The order of the levels of a Song–Lin-type potential for strangeonium

In the continuum in three dimensions, H = −2∇² + V(r), in GeV and GeV⁻¹, for two quarks of mass 0.5, with V(r) = −0.6/√r + 0.5√r. A level's label starts with its number of radial nodes plus one. In what order do the lowest levels come, and how short a proof does each step have?

Bounds are rounded outwards (lower ones down, upper ones up), and each staircase's heights away from the curve that it bounds, sometimes with an extra margin. Gaps between levels come from the printed numbers.

At a fixed energy ε, w = √r times the radial function obeys w″ = Qw in the variable ln r, with Q = (ℓ + ½)² + 0.5r²(V − ε). By Sturm's theorem its zeros count the sector's levels below ε, and raising Q can only remove zeros. So a staircase above Q can prove that one level is below ε, and a staircase below Q that the next is above. The table lists consecutive levels from a validated integration, with the running number of states, not counting spin. It then gives the uncertified kinetic energy, the gap to the next level, between the middles of their intervals and relative to the lower one's kinetic energy, a separating ε, and the fewest steps found for the two staircases, with at most 60 each and round radii.

level | E between | states | ⟨T⟩ | gap | ε | steps
1s | 0.8655 and 0.8656 | 1 | 0.315 | 124% | 1.1 | 6 + 3
1p | 1.2558 and 1.2559 | 4 | 0.358 | 49% | 1.34 | 9 + 13
2s | 1.4295 and 1.4296 | 5 | 0.389 | 26% | 1.5 | 19 + 13
1d | 1.5304 and 1.5305 | 10 | 0.397 | 34% | 1.6 | 9 + 13
2p | 1.6655 and 1.6656 | 13 | 0.421 | 20% | 1.71 | 25 + 7
1f | 1.7506 and 1.7507 | 20 | 0.431 | 11% | – | none found
3s | 1.7992 and 1.7993 | 21 | 0.446 | 14% | 1.84 | 45 + 34
2d | 1.8635 and 1.8636 | 26 | 0.452 | 16% | 1.9 | 25 + 7
1g | 1.9377 and 1.9378 | 35 | 0.461 | – | – | –

Three of these pairs of staircases are written out below. On a step of height ±k², let a be k times its length in ln r. Then y = w′/w becomes k(y + k tanh a)/(k + y tanh a) for +k², and k(y − k tan a)/(k + y tan a) for −k². A finite first step starts w at y = k, and the last step adds a zero if it's entered with y < −k. A wall is an infinitely high step, which starts w at zero or ends the count. Each row gives the radius where a step ends, its height (proved in interval arithmetic), a, the new y and the zeros so far. The proof itself uses unrounded a and y.

For 1p < 1.34, Q = 2.25 − 0.3r^(3/2) − 0.67r² + 0.25r^(5/2), and a staircase above Q must give at least one zero:
r | height | a | y | zeros
1.9 | 2.26 | – | 1.503 | 0
2.8 | 0.29 | 0.2088 | 1.025 | 0
3.6 | −1.12 | 0.2660 | 0.5830 | 0
4.5 | −2.33 | 0.3406 | 0.03697 | 0
7.2 | −3.44 | 0.8717 | −2.119 | 0
8.4 | −1.2 | 0.1689 | −3.440 | 0
10 | 4.83 | 0.3832 | −6.163 | 0
13 | 27.3 | 1.371 | 42.91 | 1
∞ | wall | – | – | 1

For 2s > 1.34, Q = 0.01(25 − 30r^(3/2) − 67r² + 25r^(5/2)), and a staircase below Q must give at most one zero:
r | height | a | y | zeros
0.32 | 0.14 | – | 0.3742 | 0
0.62 | −0.08 | 0.1871 | 0.2564 | 0
0.92 | −0.38 | 0.2433 | 0.09374 | 0
1.2 | −0.72 | 0.2255 | −0.09838 | 0
1.5 | −1.12 | 0.2362 | −0.3611 | 0
1.85 | −1.64 | 0.2686 | −0.7736 | 0
2.3 | −2.34 | 0.3331 | −1.579 | 0
3 | −3.45 | 0.4935 | −4.751 | 0
8.2 | −6.24 | 2.512 | −1.228 | 1
9.6 | −3.71 | 0.3036 | −2.289 | 1
11.5 | 0.96 | 0.1769 | −3.583 | 1
15 | 12.06 | 0.9227 | −4.232 | 1
∞ | 49.92 | – | k ≈ 7.065 | 1

For 2s < 1.5, Q = 0.05(5 − 6r^(3/2) − 15r² + 5r^(5/2)), and a staircase above Q must give at least two zeros:
r | height | a | y | zeros
0.44 | 0.26 | – | 0.5099 | 0
0.72 | 0.05 | 0.1101 | 0.4275 | 0
0.98 | −0.21 | 0.1413 | 0.3199 | 0
1.25 | −0.52 | 0.1755 | 0.1780 | 0
1.55 | −0.9 | 0.2041 | −0.01762 | 0
1.8 | −1.38 | 0.1757 | −0.2267 | 0
2.1 | −1.81 | 0.2074 | −0.5286 | 0
2.45 | −2.37 | 0.2373 | −0.9825 | 0
2.9 | −3.05 | 0.2945 | −1.823 | 0
4.9 | −3.95 | 1.042 | 9.144 | 1
5.9 | −7.72 | 0.5160 | 2.640 | 1
8.2 | −9.01 | 0.9881 | −0.8203 | 1
9 | −7.84 | 0.2607 | −1.700 | 1
10 | −5.17 | 0.2396 | −2.759 | 1
11 | −1.11 | 0.1004 | −3.893 | 1
12 | 4.49 | 0.1844 | −5.272 | 1
13.5 | 16.09 | 0.4725 | −8.318 | 1
16.5 | 52.43 | 1.453 | 61.68 | 2
∞ | wall | – | – | 2

For 1d > 1.5, Q = 0.05(125 − 6r^(3/2) − 15r² + 5r^(5/2)), and a staircase below Q must give no zeros:
r | height | a | y | zeros
2.5 | 2.84 | – | 1.685 | 0
3.2 | 1.43 | 0.2952 | 1.444 | 0
3.8 | 0.23 | 0.08242 | 1.189 | 0
4.3 | −0.71 | 0.1042 | 0.9596 | 0
4.8 | −1.57 | 0.1378 | 0.7103 | 0
5.3 | −2.32 | 0.1509 | 0.4470 | 0
5.9 | −3.02 | 0.1864 | 0.1138 | 0
8.9 | −3.66 | 0.7865 | −1.702 | 0
9.9 | −2.05 | 0.1525 | −2.352 | 0
11 | 0.49 | 0.07375 | −3.056 | 0
12.5 | 4.88 | 0.2824 | −3.952 | 0
15 | 13.91 | 0.6800 | −4.678 | 0
∞ | 37.92 | – | k ≈ 6.158 | 0

For 1d < 1.6, Q = 0.05(125 − 6r^(3/2) − 16r² + 5r^(5/2)), and a staircase above Q must give at least one zero:
r | height | a | y | zeros
3 | 6.26 | – | 2.502 | 0
4.2 | 1.39 | 0.3967 | 1.637 | 0
5.2 | −1.4 | 0.2527 | 0.9808 | 0
6.3 | −3.52 | 0.3600 | 0.2294 | 0
9.4 | −5.34 | 0.9247 | −2.505 | 0
11 | −1.16 | 0.1693 | −4.464 | 0
13 | 9.33 | 0.5103 | −9.680 | 0
17.5 | 59.58 | 2.294 | 9.249 | 1
∞ | wall | – | – | 1

For 2p > 1.6, Q = 0.05(45 − 6r^(3/2) − 16r² + 5r^(5/2)), and a staircase below Q must give at most one zero:
r | height | a | y | zeros
1.25 | 1 | – | 1.000 | 0
1.7 | 0.2 | 0.1375 | 0.8128 | 0
2.1 | −0.6 | 0.1637 | 0.5837 | 0
2.55 | −1.6 | 0.2456 | 0.2390 | 0
2.95 | −2.5 | 0.2304 | −0.1274 | 0
3.5 | −3.8 | 0.3333 | −0.8207 | 0
4.1 | −5.2 | 0.3608 | −1.945 | 0
4.9 | −7 | 0.4716 | −5.271 | 0
10 | −10.5 | 2.312 | −0.6216 | 1
11.5 | −8.2 | 0.4002 | −2.018 | 1
13 | −3.2 | 0.2193 | −3.229 | 1
15 | 5.3 | 0.3294 | −4.509 | 1
∞ | 22.6 | – | k ≈ 4.754 | 1